Bounds on the spread of a 6b₂ hole in SCl₂

SCl₂ lies in the yz plane, with z pointing from S along the bisector of its two equal bonds. It has S–Cl = 2.07 Å and ∠ClSCl = 104°. Ĥ is the Coulomb Hamiltonian of 20 electrons (30 more are frozen) in 12 orbitals: 8a₁² 6b₂² 9a₁² 7b₂² 10a₁² 3b₁² 2a₂² 8b₂² 11a₁² 4b₁² of Hartree–Fock (RHF) in cc-pVDZ, and the 2 virtual combinations closest to the STO-3G space. Its rounded integrals define a finite-basis problem, not the continuum one. Energies are in eV, with totals counted from E(RHF) = −1316.505 Eh. The Fock levels are 8a₁ −32.33 (69% on Cl), 6b₂ −30.39 (94% on Cl), 9a₁ −24.66 (58% on S), 7b₂ −16.35 (69% on Cl), 10a₁ −15.45 (65% on Cl), 3b₁ −15.21 (64% on Cl), 2a₂ −13.54 (100% on Cl), 8b₂ −12.98 (100% on Cl), 11a₁ −12.94 (78% on Cl), 4b₁ −10.51 (63% on S), 12a₁ 3.06 (55% on S) and 9b₂ 3.91 (63% on S). Percentages are uncertified weights of orbitals on sets of like atoms and, below, of vectors in excitations i → a of the RHF determinant (only the largest are listed).

ψ is the lowest of 480 ¹A₁ states (in C₂v). An electron is suddenly removed from 6b₂. Bound the probability F(t) that the ion is left less than t above ψ, from k Lanczos steps on the normalized hole state. Their diagonal and off-diagonal elements a_k and b_k are fixed by its first 2k energy moments (ψ comes from an untimed, verified diagonalization). Bounds are rounded outwards. Widths are taken from the printed bounds; other table entries, intermediate steps and diagnostics use unrounded values.

The 6b₂ spin orbital has occupation 0.9990, and its hole spreads over 2184 ²B₂ states with mean a₁ = 30.408, against Koopmans' 30.39. The variance, b₁² = 4.754², is 19% 8a₁ 11a₁ → 9b₂, 15% 8a₁ 7b₂ → 12a₁ and 7.9% 8a₁ 8b₂ → 12a₁. By Cantelli, F(22) ≤ 4.754²/(4.754² + 8.408²) ≈ 0.243 and F(46) ≥ 15.592²/(4.754² + 15.592²) ≈ 0.914.

With a₂ = 43.029 and b₂ = 9.329, the orthonormal polynomials at t = 34 are p₁ = 3.592/4.754 = 0.7556 and p₂ = (−9.029×0.7556 − 4.754)/9.329 = −1.2409. So a line at 34 can hold at most 1/(1 + 0.7556² + 1.2409²) ≈ 0.322. It does so when the Lanczos matrix is extended to 3×3 with the diagonal element 34 − 9.329×0.7556/(−1.2409) ≈ 39.7, which gives the rounded weights 0.6481 at 27.6, 0.3215 at 34 and 0.0304 at 51.5. By the Chebyshev–Markov–Stieltjes inequalities, its weight below t, without and with that line, encloses the true one: F(34) is in [0.648, 0.970]. No gap is needed.

The chain goes on with (a, b) = (47.0, 15.4), (49.5, 20.9), …, and 32 steps take 190 ms. The table bounds F(t), and its last row the most that any cell of a fine partition of the energy axis can hold:
t | k = 1 | k = 2 | k = 4 | k = 8 | k = 16 | k = 32
22 | [0, 0.243] | [0, 0.062] | [0, 0.021] | [0, 0.015] | [0, 0.008] | [0, 0.004]
26 | [0, 0.538] | [0, 0.308] | [0, 0.224] | [0, 0.173] | [0.004, 0.116] | [0.020, 0.064]
28 | [0, 0.797] | [0, 0.741] | [0, 0.726] | [0.004, 0.665] | [0.020, 0.545] | [0.033, 0.433]
30 | [0, 0.993] | [0.083, 0.946] | [0.208, 0.913] | [0.285, 0.894] | [0.441, 0.861] | [0.562, 0.826]
32 | [0.100, 1] | [0.442, 0.961] | [0.526, 0.942] | [0.628, 0.917] | [0.718, 0.894] | [0.766, 0.876]
34 | [0.363, 1] | [0.648, 0.970] | [0.686, 0.958] | [0.765, 0.931] | [0.807, 0.914] | [0.840, 0.896]
38 | [0.718, 1] | [0.803, 0.988] | [0.828, 0.979] | [0.857, 0.962] | [0.878, 0.946] | [0.893, 0.933]
46 | [0.914, 1] | [0.916, 1] | [0.936, 0.999] | [0.953, 0.996] | [0.963, 0.994] | [0.972, 0.991]
any one line | ≤ 1 | ≤ 0.93 | ≤ 0.85 | ≤ 0.80 | ≤ 0.74 | ≤ 0.64

Diagonalization (uncertified) finds the main lines 0.097 at 28.35 (14% 8b₂² 11a₁ → 12a₁ 9b₂), 0.067 at 28.49 (8.8% 8b₂² 11a₁ → 12a₁ 9b₂), 0.14 at 28.72 (13% 6b₂ hole) and 0.15 at 29.21 (14% 6b₂ hole). The widest interval left, at t = 28, is 0.35 eV from the line at 28.35. No line has half the weight, but 32 steps do not prove it.

For each hole, the same bounds on F at a window's two ends bound the weight in it:
hole | occupation | a₁ | b₁ | k | heaviest Ritz line | window | weight in it
8a₁ | 0.999 | 32.26 | 4.86 | 32 | 0.624 at 29.79 | 28 to 32 | [0.558, 0.759]
6b₂ | 0.999 | 30.41 | 4.75 | 32 | 0.470 at 29.17 | 27 to 31 | [0.570, 0.830]
9a₁ | 0.997 | 24.63 | 5.12 | 32 | 0.471 at 22.09 | 20 to 24 | [0.440, 0.622]
7b₂ | 0.984 | 16.66 | 4.42 | 32 | 0.838 at 15.44 | 13 to 17 | [0.865, 0.885]
10a₁ | 0.990 | 15.59 | 4.22 | 32 | 0.867 at 14.29 | 12 to 16 | [0.874, 0.879]
3b₁ | 1.000 | 15.12 | 4.24 | 32 | 0.825 at 13.46 | 11 to 15 | [0.825, 0.833]
2a₂ | 1.000 | 13.56 | 4.05 | 32 | 0.881 at 12.23 | 10 to 14 | [0.880, 0.882]
8b₂ | 0.997 | 13.04 | 4.07 | 32 | 0.914 at 11.91 | 10 to 14 | [0.913, 0.914]
11a₁ | 0.989 | 13.10 | 4.33 | 32 | 0.918 at 12.02 | 10 to 14 | [0.917, 0.921]
4b₁ | 0.999 | 10.38 | 4.27 | 32 | 0.936 at 9.33 | 7 to 11 | [0.935, 0.937]